Pairing of 18 active spin-½ fermions in an evenly spaced ladder of 6-fold levels: quasi-spin bounds

The model keeps six levels at ε = 0, 1, 2, 3, 4, 5 (in model units), with room for Ω = 3, 3, 3, 3, 3, 3 time-reversed pairs. All 18 spin-½ fermions are paired (seniority 0). With p_j pairs in level j, and S₊ = Σ S_j₊ creating a pair in any state,
H = 2 p₂ + 4 p₃ + 6 p₄ + 8 p₅ + 10 p₆ − G S₊S₋, G = 1.5.
Bound the lowest energy E in this sector.

Bounds are rounded outwards (lower ones down, upper ones up), and the terms that go into them to the safe side. Gaps come from the printed numbers, unless stated otherwise.

The levels are quasi-spins 3/2, 3/2, 3/2, 3/2, 3/2, 3/2, with S_j₊S_j₋ = p_j(Ω_j − p_j + 1). The Fermi sea p = (3, 3, 3, 0, 0, 0) gives E ≤ 18 − 1.5·(3·1 + 3·1 + 3·1) = 4.5. The total quasi-spin is ≤ 9, so its Casimir gives S₊S₋ ≤ 9·10 = 90 and E ≥ 18 − 1.5·90 = −117. The state φ that attains 90 fills each level to 1/2, and has energy (1/2)·90 − 135 ≤ −90.0.

Cauchy–Schwarz. With weights w = 0.19, 0.18, 0.18, 0.15, 0.15, 0.15 of sum 1, S₊S₋ ≤ Σ S_j₊S_j₋/w_j, so H ≥ Σ f_j(p_j) with convex f_j:
f₁ = −(1.5/0.19) p(4 − p), increments −23.7, −7.9, 7.9
f₂ = 2 p − (1.5/0.18) p(4 − p), increments −23.0, −6.3, 10.3
f₃ = 4 p − (1.5/0.18) p(4 − p), increments −21.0, −4.3, 12.3
f₄ = 6 p − (1.5/0.15) p(4 − p), increments −24.0, −4.0, 16.0
f₅ = 8 p − (1.5/0.15) p(4 − p), increments −22.0, −2.0, 18.0
f₆ = 10 p − (1.5/0.15) p(4 − p), increments −20.0, 0, 20.0
The 9 smallest increments end at −4.3 (next: −4.0) and give p = (2, 2, 2, 1, 1, 1), so E ≥ −31.58 − 29.34 − 25.34 − 24 − 22 − 20 ≥ −152.3.

Schur complement. The state φ draws 9 of 18 places without replacement, so its energy variance is (9·9/17)·[660/18 − (90/18)²] ≤ 55.59. Orthogonal to φ the quasi-spin is ≤ 8, so S₊S₋ ≤ 8·9 and H ≥ 18 − 1.5·72 = −90. The lower root of (−90 − E)(−90 − E) = 55.59 gives E ≥ −97.5.

Two-level pieces. Write H as a sum of five pieces, each with one step of the spectrum and a share of G, so that E is at least the sum of their minima. With q pairs above level k, a piece is tridiagonal in q, for two quasi-spins that Perron–Frobenius makes maximal.
k | piece | quasi-spins | q | lowest ≥
1 | 2 q − 0.255 S₊S₋ | 3/2, 15/2 | 6 to 9 | −8.52
2 | 2 q − 0.33 S₊S₋ | 3, 6 | 3 to 9 | −18.42
3 | 2 q − 0.33 S₊S₋ | 9/2, 9/2 | 0 to 9 | −21.51
4 | 2 q − 0.33 S₊S₋ | 6, 3 | 0 to 6 | −24.42
5 | 2 q − 0.255 S₊S₋ | 15/2, 3/2 | 0 to 3 | −20.52
Piece 1 has diagonal (−4.065, −3.085, −1.085, 1.935) and off-diagonal −0.255·(√189, 16, √189). Shifted by 8.52, its pivots are 4.46, 2.68, 1.22, 0.34 > 0.
Piece 2 has diagonal (−5.88, −7.18, −7.16, −5.82, −3.16, 0.82, 6.12) and off-diagonal −0.33·(√216, 20, √504, √504, 20, √216). Shifted by 18.42, its pivots are 12.5, 9.36, 6.61, 4.29, 2.48, 1.67, 10 > 0.
Piece 5 has diagonal (−16.065, −15.085, −13.085, −10.065) and off-diagonal −0.255·(√189, 16, √189). Shifted by 20.52, its pivots are 4.46, 2.68, 1.22, 0.34 > 0.
Summing all five, E ≥ −93.39.

Barta. No off-diagonal element of H is positive, so E is at least the least local energy Hψ/ψ of any ψ > 0. With the amplitude Π x_j^p_j on each placement of the 9 pairs, Hψ/ψ = Σ 2ε_j p_j − G[9 + (Σ p_j/x_j)(Σ (Ω_j − p_j) x_j)]. For x = 1, 0.943, 0.875, 0.807, 0.749, 0.706, the five lowest of the 580 fillings p and the highest are
(3, 3, 3, 0, 0, 0): 18 − 1.5·(9 + 9.60991·6.786) ≥ −93.32
(0, 0, 0, 3, 3, 3): 72 − 1.5·(9 + 11.9722·8.454) ≥ −93.32
(3, 0, 0, 3, 3, 0): 42 − 1.5·(9 + 10.72282·7.572) ≥ −93.29
(3, 3, 2, 1, 0, 0): 20 − 1.5·(9 + 9.70621·6.854) ≥ −93.29
(3, 3, 0, 3, 0, 0): 24 − 1.5·(9 + 9.8989·6.99) ≥ −93.29
(0, 3, 3, 0, 0, 3): 48 − 1.5·(9 + 10.8592·7.668) ≥ −90.41
So E ≥ −93.32.

The projected BCS state (S₁₊ + 0.93 S₂₊ + 0.86 S₃₊ + 0.8 S₄₊ + 0.74 S₅₊ + 0.69 S₆₊)⁹|0⟩/9! has a squared norm of about 1978, the t⁹ coefficient of (1 + t)³ (1 + 0.8649 t)³ (1 + 0.7396 t)³ (1 + 0.64 t)³ (1 + 0.5476 t)³ (1 + 0.4761 t)³. It has ⟨p⟩ ≈ 1.79, 1.68, 1.56, 1.44, 1.32, 1.21 and, from unrounded values, Σ 2ε_j⟨p_j⟩ ≤ 40.8906 and ⟨S₊S₋⟩ ≥ 88.6277, so E ≤ 40.8906 − 1.5·88.6277 ≤ −92.050. Barta's least and greatest local energies Hψ/ψ for a converged ψ > 0 (580 components, 30 ms) give −92.052 ≤ E ≤ −92.051, with ⟨p⟩ ≈ 1.79, 1.68, 1.56, 1.44, 1.32, 1.21. That upper bound is a gain of 96.551 on the sea, of which this projected state misses 0.0010%.

The column G = 1.5 gives the gap from each lower bound above to −92.051, as a share of that gain. The other two use their own gains, and retuned, unrounded bounds.
method | G = 0.375 | G = 1.5 | G = 6 | time
Casimir | 172% | 26% | 5.8% | <1 ms
Cauchy–Schwarz | 130% | 62% | 48% | 40 ms
Schur | 133% | 5.6% | 0.036% | <1 ms
two-level pieces | 31% | 1.4% | 0.072% | 70 ms
Barta | 26% | 1.3% | 0.074% | 60 ms